A Peierls distortion of the t–J model on the dimerized chain at n = 1/4

Spin-½ electrons move on an infinite one-dimensional lattice with sites A, B, C and D in each cell, and the operators c are projected so that no site is doubly occupied. Each cell's bonds, with the far end's cell offset in brackets, are of two types:
  α (strong): A–B, C–D, with t = 1, J = 0.2
  β (weak): B–C, D–A(1), with t = 0.3, J = 0.02
Each site has two bonds.

  H = Σ_bonds [−t T_ij + J(S_i·S_j − (1/4) n_i n_j)],

with T_ij = Σ_σ (c†_iσ c_jσ + h.c.), n_i = n_i↑ + n_i↓ and S_i the spin at i. There are n = 1/4 electrons per site, or 1 per cell, and e is the ground-state energy per site. A static distortion multiplies t by 1 + u on A–B, and by 1 − u on C–D, at an elastic cost Ku² per site, with |u| ≤ 1. For which K does the minimum of Φ = e(u) + Ku² provably lie at u ≠ 0, and where?

Bounds on e, Φ and |u| are rounded outwards (lower ones down, upper ones up), and the limits on K down. Gaps come from the printed numbers.

Lower bounds come from Anderson's argument. In a symmetry-averaged state equivalent terms have equal means, so one cell of H − μ Σ n_i has the same mean as any cluster operator h with the same total coefficient for each type of term. That mean is at least the lowest level of h over all particle numbers. All sites are equivalent. At u ≠ 0 only the symmetries that keep the distortion count, so some types split. The coefficients are optimized on the sites A0 B0 C0 D0 A1, and then on A0 B0 C0 D0 A1 B1 C1 D1 A2 B2, there with T_ij and S_i·S_j allowed on further pairs, in 5 s a point. Sites are named by position, so B1 is site B of cell 1. Upper bounds are from matrix-product states of bond dimension up to 56. The gap between the two is given relative to the energy 0.3013 that the undistorted trial state gains over uncorrelated sites, filled at random. At u = 0 these have energy −0.0017.

At u = 0, with sites numbered from 1 as listed, the coefficients on five sites, at μ = −1.03, round to
  h = −0.76 T_12 − 1.24 T_34 − 0.37 T_23 − 0.23 T_45 + 0.18 S_1·S_2 + 0.22 S_3·S_4 + 0.02 S_2·S_3 + 0.02 S_4·S_5 − 0.02 n_1 n_2 − 0.08 n_3 n_4 − 0.01 n_2 n_3 + 0.6 n_1 + 0.9 n_2 + 1.33 n_3 + 1.21 n_4 + 0.08 n_5.
With 0, 1, 2, … electrons the lowest levels are about 0.00, −0.221, −0.221, 0.02, 1.38, 3.71. The proved minimum gives e ≥ [−0.2215 − 1.03]/4 ≥ −0.3129.

At u = 0.5, the coefficients on five sites, at μ = −1.501, round to
  h = −1.5 T_12 − 0.5 T_34 − 0.317 T_23 − 0.283 T_45 + 0.2 S_1·S_2 + 0.2 S_3·S_4 + 0.025 S_2·S_3 + 0.015 S_4·S_5 − 0.05 n_1 n_2 − 0.05 n_3 n_4 − 0.011 n_2 n_3 + 0.001 n_4 n_5 + 1.436 n_1 + 1.508 n_2 + 0.058 n_5 + 1.55 n_3 + 1.452 n_4.
The levels are about 0.00, −0.066, −0.066, 0.97, 2.79, 5.59. The proved minimum gives e ≥ [−0.0664 − 1.501]/4 ≥ −0.3919. A separate certificate, not shown, has less rounded coefficients, and its own minimum over all particle numbers gives −0.3918.

The table's other lower bounds, including all those on 10 sites, come from separate certificates that are not shown. Unless stated otherwise, what follows uses the better lower bound in each row.
u | lower bound, 5 sites | lower bound, 10 sites | upper bound | gap
0 | −0.3129 | −0.3053 | −0.3030 | 0.76%
0.1 | −0.3178 | −0.3117 | – | –
0.2 | −0.3307 | −0.3271 | −0.3268 | 0.10%
0.3 | −0.3488 | −0.3467 | −0.3465 | 0.066%
0.4 | −0.3696 | −0.3683 | −0.3682 | 0.033%
0.5 | −0.3918 | −0.3911 | −0.3909 | 0.066%
0.6 | −0.4149 | −0.4145 | −0.4144 | 0.033%
0.8 | −0.4625 | −0.4624 | −0.4623 | 0.033%
1 | −0.5111 | −0.5111 | – | –

The lattice distorts if some trial state has Φ below the lower bound at u = 0:
  u = 0.2: (−0.3053 + 0.3268)/0.2² proves it for K < 0.537
  u = 0.3: (−0.3053 + 0.3465)/0.3² proves it for K < 0.457
  u = 0.4: (−0.3053 + 0.3682)/0.4² proves it for K < 0.393
  u = 0.5: (−0.3053 + 0.3909)/0.5² proves it for K < 0.342
  u = 0.6: (−0.3053 + 0.4144)/0.6² proves it for K < 0.303
  u = 0.8: (−0.3053 + 0.4623)/0.8² proves it for K < 0.245
So u ≠ 0 for every K < 0.537. The bound from five sites would reach K < 0.373. If the trial energy at u = 0 were exact, the limit would be 0.595.

A symmetry reverses u, and e is concave in u since H is linear in it. So between grid points e lies above the chords of the lower bounds. At K = 0.43 the best trial state has Φ ≤ −0.3268 + 0.43 × 0.2² ≤ −0.3096.
range of u | slope of the chord | Φ is at least | verdict
0 to 0.1 | −0.064 | −0.3077 | excluded
0.1 to 0.2 | −0.154 | −0.3101 | possible
0.2 to 0.3 | −0.196 | −0.3103 | possible
0.3 to 0.4 | −0.216 | −0.3080 | excluded
0.4 to 0.5 | −0.228 | −0.2995 | excluded
0.5 to 0.6 | −0.234 | −0.2836 | excluded
0.6 to 0.8 | −0.2395 | −0.2597 | excluded
0.8 to 1 | −0.2435 | −0.1872 | excluded
Solving for the crossings, and rounding outwards, leaves 0.14 ≤ |u| ≤ 0.27.

At K = 0.3, u = 0.4 gives Φ ≤ −0.3202, which leaves 0.31 ≤ |u| ≤ 0.41. At K = 0.9, u = 0 gives Φ ≤ −0.3030, which leaves |u| ≤ 0.1. At K = 3, u = 0 gives Φ ≤ −0.3030, which leaves |u| ≤ 0.05.